Whole electrons as constraints: chlorine nitrate (NClO₃) as the N–O2 bond stretches, (8e, 7o)

The model geometry is planar Cs, with these bond lengths in Å: Cl–O1 1.69; N–O1 1.44; N–O2 1.17; N–O3 1.17. Angles: O2–N–O1 110°, O3–N–O1 116°, Cl–O1–N 116°. Dihedral: O2–N–O1–Cl 180°. From there N–O2 is set to r = 1.17, 2.3, 2.9 and 3.7 Å, the pieces moving rigidly. At each point H is the Coulomb Hamiltonian of 8 electrons in the 7 active orbitals of a ¹A″ CASSCF/6-31G solution, with 20 inner orbitals (17 a′, 3 a″) kept full. The orbitals are instead those of ¹A′ at 1.17, 2.3 and 2.9 Å. This finite model is defined by its integrals in double precision, and its lower bounds say nothing about the continuum.

The active orbitals are rotated to diagonalize their Löwdin population on one side of the bond, A (Cl, O1, N and O3), assigned to A if that exceeds ½, and made natural within each side. At 3.7 Å, A has orbitals 1, 2, 3, 4 and 5 of these (Cs labels):
1 (a′): mixed; N 2s 44%, O3 2s 20%, N 2p 19%
2 (a′): σ(Cl–O1); O1 2p 53%, Cl 3p 42%
3 (a″): π(N–O3); O3 2p 59%, N 2p 39%
4 (a″): π*(N–O3); N 2p 55%, O3 2p 41%
5 (a′): σ*(Cl–O1); Cl 3p 50%, O1 2p 37%
6 (a′): O2 2p
7 (a″): O2 2pπ

E(r) is H's lowest singlet eigenvalue, in millihartree (mEh) from −738.193 hartree, and the stretching energy is E(3.7 Å) − E(1.17 Å). Do the density-matrix lower bounds share out fractions of an electron, and what does it buy to forbid that?

Energy bounds are rounded outwards (lower ones down, upper ones up). The gaps and percentages that follow come from the printed numbers.

⟨H⟩ is linear in the one- and two-electron density matrices (the moments), so its minimum under conditions that every state obeys is a lower bound, here certified in interval arithmetic. The minimizing moments are called the optimum. With annihilators a, occupations n = a†a and their total N, ⟨B†B⟩ ≥ 0 for any linear combination B of monomials aa (D), a†a† (Q) or a†a (G). For aaa (T1) or a†aa (T2), the three-electron terms cancel in ⟨B†B + BB†⟩ ≥ 0. The moments are spin-invariant, and obey the sum rules ⟨X(N − 8)⟩ = ⟨XS_z⟩ = 0 for X = 1 or a†a.

A count K, meaning a sum of occupations with integer coefficients, has integer eigenvalues, so ⟨(K − j)(K − j − 1)⟩ ≥ 0 for every whole j. This cut is linear in the moments. It says that if ⟨K⟩ has the fractional part f, then K's variance is at least f(1 − f), where G only asks for 0.

Full CI gives a numerically exact trial state Ψ, and a stretching energy of 88.159 mEh. Each lower bound below is followed by its gap to the trial energy, as a share of that. N_A counts the active electrons on A, and is listed by its mean and variance (rounded and uncertified).
r | E ≤ | N_A in Ψ | E ≥ by DQG | its N_A | E ≥ by DQG+T1+T2 | its N_A
1.17 Å | −0.375 | 5.578, 0.575 | −5.66 (6.0%) | 5.580, 0.558 | −0.636 (0.30%) | 5.578, 0.573
2.3 Å | 93.121 | 5.983, 0.019 | 90.77 (2.7%) | 5.979, 0.020 | 93.041 (0.091%) | 5.983, 0.019
2.9 Å | 88.231 | 5.999, 0.001 | 87.193 (1.2%) | 5.997, 0.002 | 88.205 (0.029%) | 5.999, 0.001
3.7 Å | 87.784 | 6.000, 0.000 | 87.016 (0.87%) | 5.999, 0.000 | 87.767 (0.019%) | 6.000, 0.000
At 3.7 Å neither optimum clearly breaks the cut for N_A, but other counts can still be too sharp.

At 3.7 Å, Ψ has the leading weights |2220011⟩ 0.912, |2202011⟩ 0.051, |2020211⟩ 0.030, |0222011⟩ 0.0030 (digits are occupations), and the mean occupations 1.99, 1.93, 1.89, 0.11, 0.07, 1.00, 1.00. The DQG optimum has 1.99, 1.93, 1.89, 0.12, 0.07, 1.00, 1.00. Another singlet lies within 1 mEh of Ψ, so a difference in occupations need not be an error. A search over coefficients 0 and ±1 now adds, at first one at a time, cuts that are violated by over 0.001 (n with no arrow counts both spins). Each line describes the optimum under the cuts above it, only the first few are shown, and a sum marked ≈ was taken before rounding. From DQG, each line's cut is the best of up to six tried, except an opening one for N_A.

From DQG, where E ≥ 87.016:
K = N_A = n₁ + n₂ + n₃ + n₄ + n₅ has the mean 5.9987 and the variance 0.0001, below 0.9987×0.0013 = 0.0013 (in Ψ, 6.0000 and 0.0001). Imposing ⟨(K − 5)(K − 6)⟩ ≥ 0 gives E ≥ 87.029, with 1.7% of the gap closed.
K = n₃↑ + n₅↑ + n₇↑ has the mean 1.481 and the variance 0.227, below 0.481×0.519 = 0.250 (in Ψ, 1.479 and 0.332). Imposing ⟨(K − 1)(K − 2)⟩ ≥ 0 gives E ≥ 87.031, with 2.0% of the gap closed so far.
K = n₂ + n₅ + n₆ + n₇ − n₁↑ − n₃↑ − n₄ has the mean 1.9417 and the variance 0.0517, below 0.9417×0.0583 = 0.0549 (in Ψ, 1.9434 and 0.0543). Imposing ⟨(K − 1)(K − 2)⟩ ≥ 0 gives E ≥ 87.120, with 14% of the gap closed so far.
K = n₁↑ + n₂ + n₃↑ + n₄ + n₅ − n₆ − n₇ has the mean 2.0573 and the variance 0.0499, below 0.0573×0.9427 = 0.0540 (in Ψ, 2.0568 and 0.0537). Imposing ⟨(K − 2)(K − 3)⟩ ≥ 0 gives E ≥ 87.131, with 15% of the gap closed so far.

At 2.3 Å, the orbitals are 1 [σ*(N–O3), a′], 2 [σ(Cl–O1), a′], 3 [π(N–O3), a″], 4 [π*(N–O3), a″], 5 [σ*(Cl–O1), a′], 6 [O2 2pπ, a″] and 7 [O2 2p, a′], with the first 5 on A. Ψ has the leading weights |2220020⟩ 0.613, |2220002⟩ 0.281, |2202020⟩ 0.035, |2020220⟩ 0.020, and the mean occupations 1.98, 1.93, 1.89, 0.12, 0.07, 1.38, 0.64. The DQG optimum has 1.97, 1.93, 1.89, 0.12, 0.07, 1.38, 0.64.

From DQG, where E ≥ 90.77:
K = n₂↑ + n₅↑ − n₇↓ has the mean 0.6792 and the variance 0.2148, below 0.6792×0.3208 = 0.2179 (in Ψ, 0.6814 and 0.2180). Imposing ⟨K(K − 1)⟩ ≥ 0 gives E ≥ 90.78, with 0.4% of the gap closed.
K = n₃↑ + n₄↑ + n₅↓ + n₆↑ − n₃↓ − n₄↓ − n₅↑ has the mean 0.6910 and the variance 0.2118, below 0.6910×0.3090 = 0.2135 (in Ψ, 0.6910 and 0.2151). Imposing ⟨K(K − 1)⟩ ≥ 0 gains next to nothing.

The lower bounds after up to 17 such cuts each (at most 12 a round), with the share of each gap that the cut for N_A alone closes, and that all of them close (– if the search found none violated by over 0.001 at the start, or there was no gap):
r | DQG and cuts | N_A alone | all cuts | DQG+T1+T2 and cuts | N_A alone | all cuts
1.17 Å | −5.44 (5.7%) | – | 4.2% | −0.636 (0.30%) | – | –
2.3 Å | 90.78 (2.7%) | – | 0.4% | 93.041 (0.091%) | – | –
2.9 Å | 87.214 (1.2%) | 1.3% (E ≥ 87.207) | 2.0% | 88.205 (0.029%) | – | –
3.7 Å | 87.133 (0.74%) | 1.7% (E ≥ 87.029) | 15% | 87.767 (0.019%) | – | –

At 3.7 Å, DQG with cuts (11 s, the whole search included) is still looser than DQG+T1+T2 without (3.7 s). In this orbital space the stretching energy is at least 87.016 − (−0.375) = 87.391 mEh by DQG, and at least 87.767 − (−0.375) = 88.142 by DQG+T1+T2.